Testing the harmonic approximation for an oscillator with a non-polynomial term on the line

(a) A particle on the line has H = −d²/dx² + V with V = 4x² − 6/√(1 + x²) (ħ²/2m = 1). E₀ is its lowest energy. Let C be the estimate of E₀ from the harmonic approximation at the minimum of V. Prove or refute the claim E₀ ≥ C.
(b) E₀ is its lowest energy among odd states. The rest is as in (a).

Bounds are rounded outwards (lower ones down, upper ones up), and in the proof C is rounded towards E₀. Gaps and percentages come from the rounded numbers as printed.

(a) The ground state has no node, so work among even states. Put y = 1/√(1 + x²) ∈ (0, 1], so that y′ = −xy³, x² = 1/y² − 1 and V = 4/y² − 4 − 6y.

V is least at x = 0, where V ≈ −6 + 7x², a 1-dimensional oscillator. So C = −6 + √7 > −3.355.

Take ψ = φ = y⁴, so that ψ′/φ = −4xy². Averaging over the normalized φ², ⟨yⁿ⁺²⟩/⟨yⁿ⟩ = (n + 7)/(n + 8) and ⟨y⟩ = 512/(175π) (a ratio of beta functions), so ⟨1/y²⟩ = 6/5, ⟨y⟩ = 512/(175π), ⟨y²⟩ = 7/8 and ⟨y⁴⟩ = 63/80. Then
  kinetic = ⟨16y² − 16y⁴⟩ = 14 − 63/5 = 7/5
  potential = ⟨4/y² − 4 − 6y⟩ = 24/5 − 4 − 3072/(175π) = 4/5 − 3072/(175π)
and E₀ ≤ 7/5 + 4/5 − 3072/(175π) < −3.387. That is less than C, so the claim is false.

A valid lower bound. For real W(x), integrating ‖ψ′ + Wψ‖² by parts gives H = A†A + U, with A = d/dx + W and U = V + W′ − W². As A†A ≥ 0, E₀ ≥ inf U, and a number lies under U if the difference can be written with no negative term. With W = axy, U = 4/y² − a² − 4 − 6y + a²y² + ay³, and inf U is largest near a = 2.38. For W = 5xy/2,
  W′ = 5y³/2 and W² = 25/4 − 25y²/4
  U = 4/y² − 41/4 − 6y + 25y²/4 + 5y³/2
  y²(U + 77/20) = 4 − 32y²/5 − 6y³ + 25y⁴/4 + 5y⁵/2 = (y − 9/10)²(160819/41600 + 453y/40 + 43y²/4 + 5y³/2) + (2349/1664)(y − 353/450)² ≥ 0
so E₀ ≥ −77/20 = −3.85.

So −3.850 ≤ E₀ ≤ −3.387, a gap of 19% of the zero-point energy (2.49). Numerically (uncertified) E₀ ≈ −3.5133. On the same scale the lower bound misses it by 14%, and the upper by 5.1%. C ≈ −3.3542 lies above the numerical E₀ by 6.4% of that scale.

(b) Writing ψ = xf(|x|) makes f a radial function in 3 dimensions, with ∇²f = f″ + 2f′/x and weight x². Below, x stands for |x|.

V is least at x = 0, where V ≈ −6 + 7x², a 3-dimensional oscillator. So C = −6 + 3√7 > 1.93.

Take f = φ = y⁵, so that f′/φ = −5xy². Averaging over the normalized φ², ⟨yⁿ⁺²⟩/⟨yⁿ⟩ = (n + 7)/(n + 10) and ⟨y⟩ = 4096/(1575π) (a ratio of beta functions), so ⟨1/y²⟩ = 8/5, ⟨y⟩ = 4096/(1575π), ⟨y²⟩ = 7/10 and ⟨y⁴⟩ = 21/40. Then
  kinetic = ⟨25y² − 25y⁴⟩ = 35/2 − 105/8 = 35/8
  potential = ⟨4/y² − 4 − 6y⟩ = 32/5 − 4 − 8192/(525π) = 12/5 − 8192/(525π)
and E₀ ≤ 35/8 + 12/5 − 8192/(525π) < 1.81. That is less than C, so the claim is false.

A valid lower bound. For real W(x), integrating ‖f′ + Wf‖² by parts gives H = A†A + U, with A = d/dx + W and U = V + div W − W², where div W = W′ + 2W/x. With W = axy, U = 4/y² − a² − 4 + (2a − 6)y + a²y² + ay³, and inf U is largest near a = 2.73. For W = 3xy,
  div W = 6y + 3y³ and W² = 9 − 9y²
  U = 4/y² − 13 + 9y² + 3y³
  y²(U − 3/8) = 4 − 107y²/8 + 9y⁴ + 3y⁵ = (y − 3/4)²(55/8 + 297y/16 + 27y²/2 + 3y³) + (17/128 − 33y/256) ≥ 0
so E₀ ≥ 3/8 > 0.37.

So 0.37 ≤ E₀ ≤ 1.81, a gap of 20% of the height above the bottom of the well (7.24). Numerically (uncertified) E₀ ≈ 1.238. On the same scale the lower bound misses it by 12%, and the upper by 7.9%. C ≈ 1.937 lies above the numerical E₀ by 9.7% of that scale.